Anisotropic chiral two-photon Rabi model with a Kerr term: lowest level of a sector

A doublet (σz = ±1, σ₊ = σ₋† = |↑⟩⟨↓|) couples to untruncated oscillators a and b. In units of a's quantum,
H = a†a + b†b + 0.5σz + 0.5a†²a² + 0.6(a²σ₊ + a†²σ₋) + 0.1(b†²σ₊ + b²σ₋).
Enclose the lowest energy E among the states that H connects to |0,0,↑⟩ (no quanta in a, none in b).

Bounds are rounded outwards (lower ones down, upper ones up). Gaps, misses and percentage errors come from the printed numbers.

b²σ₋ annihilates |0,0,↑⟩, and a†²σ₋ and b†²σ₊ alternately generate |0,0,↑⟩, |2,0,↓⟩, |2,2,↑⟩, |4,2,↓⟩, |4,4,↑⟩, …. In this chain d(n) = ⟨n|H|n⟩ and β(n) = ⟨n−1|H|n⟩², counting sites from 0.
|2j,2j,↑⟩: d(2j) = 2j + 2j + 0.5 + 0.5(2j)(2j−1) = 2j² + 3j + 0.5, β(2j) = 0.01(2j)(2j−1).
|2j+2,2j,↓⟩: d(2j+1) = (2j+2) + 2j − 0.5 + 0.5(2j+2)(2j+1) = 2j² + 7j + 2.5, β(2j+1) = 0.36(2j+2)(2j+1).
Thus d = 0.5, 2.5, 5.5, 11.5, 14.5, 24.5, 27.5, 41.5, … and β = 0, 0.72, 0.02, 4.32, 0.12, 10.8, 0.3, 20.16, ….

For any weight q > 0, a link can lower the energy by at most qψ(n)² + (β/q)ψ(n−1)², by a completed square. So H ≥ diag R, with R(n) = d(n) − q(n) − β(n+1)/q(n+1) and q(0) = 0. The weights q(2j) = 2j and q(2j+1) = 2j+2 give
R(2j) = 2j² + 3j + 0.5 − 2j − 0.36(2j+1) = 2j² + 0.28j + 0.14,
R(2j+1) = 2j² + 7j + 2.5 − (2j+2) − 0.01(2j+1) = 2j² + 4.98j + 0.49.
So R = 0.14, 0.49, 2.42, 7.47, 8.7, … and E ≥ R(0) = 0.14.

Now keep sites 0 to 3 exact. For the tail, q(2j) = 2(2j) and q(2j+1) = 2(2j+2) give
R(2j) = 2j² + 3j + 0.5 − 2(2j) − 0.18(2j+1) = 2j² − 1.36j + 0.32,
R(2j+1) = 2j² + 7j + 2.5 − 2(2j+2) − 0.005(2j+1) = 2j² + 2.99j − 1.505.
Beyond site 3, R(n) ≥ R(4) = 5.6 ≥ x = 0.187, so there the pivots of H − x, eliminated inwards by p(n) = d(n) − x − β(n+1)/p(n+1), are at least q(n). From q(4) = 8, rounding down:
p(3): 11.313 − 0.12/8 → 11.298
p(2): 5.313 − 4.32/11.298 → 4.93
p(1): 2.313 − 0.02/4.93 → 2.308
p(0): 0.313 − 0.72/2.308 → 0.001
All are positive, so E ≥ 0.187. The state ψ = (20, −7) has Σψ² = 449 and Σdψ² = 200 + 122.5 = 322.5, and the links subtract 2(140√0.72) ≥ 237.58, so ⟨H⟩ ≤ (322.5 − 237.58)/449 ≤ 0.19.

The coupling lowers the level by S = d(0) − E ≈ 0.312. Each row is a separate certificate, whose pivots keep more digits than the worked ones.
last site kept | lower (pivots) | upper (chain cut there) | gap/S | time
1 | 0.18791 | 0.18852 | 0.0020 | 3 ms
2 | 0.188013 | 0.188065 | 1.7e-4 | 3 ms
3 | 0.188029836 | 0.188029887 | 1.6e-7 | 3 ms

The bound 0.14 misses by 15% of S, of which 87% is ⟨R⟩ − R(0) and 13% the dropped squares. Uncertified, ⟨a†a⟩ ≈ 0.238, ⟨b†b⟩ ≈ 2.03e-4 and ⟨σz⟩ ≈ 0.762.

Second-order perturbation theory about site 0 gives 0.5 − 0.72/2 ≈ 0.140, which is too low by 15% of S. Fourth order adds (0.72/2²)(0.72/2 − 0.02/5) ≈ 0.064, and the sum, 0.204, is too high by 5.1% of S.

With the couplings scaled by λ, new round weights, and the miss and S taken from each row's upper bound:
λ | bound from the least R | E | its miss/S
0.25 | 0.477500 | [0.477744, 0.477745] | 1.1%
0.5 | 0.41000 | [0.41368, 0.41369] | 4.3%
1.5 | −0.1480 | [−0.1205, −0.1204] | 4.4%
2 | −0.5320 | [−0.4742, −0.4741] | 5.9%
3 | −1.3000 | [−1.2506, −1.2505] | 2.8%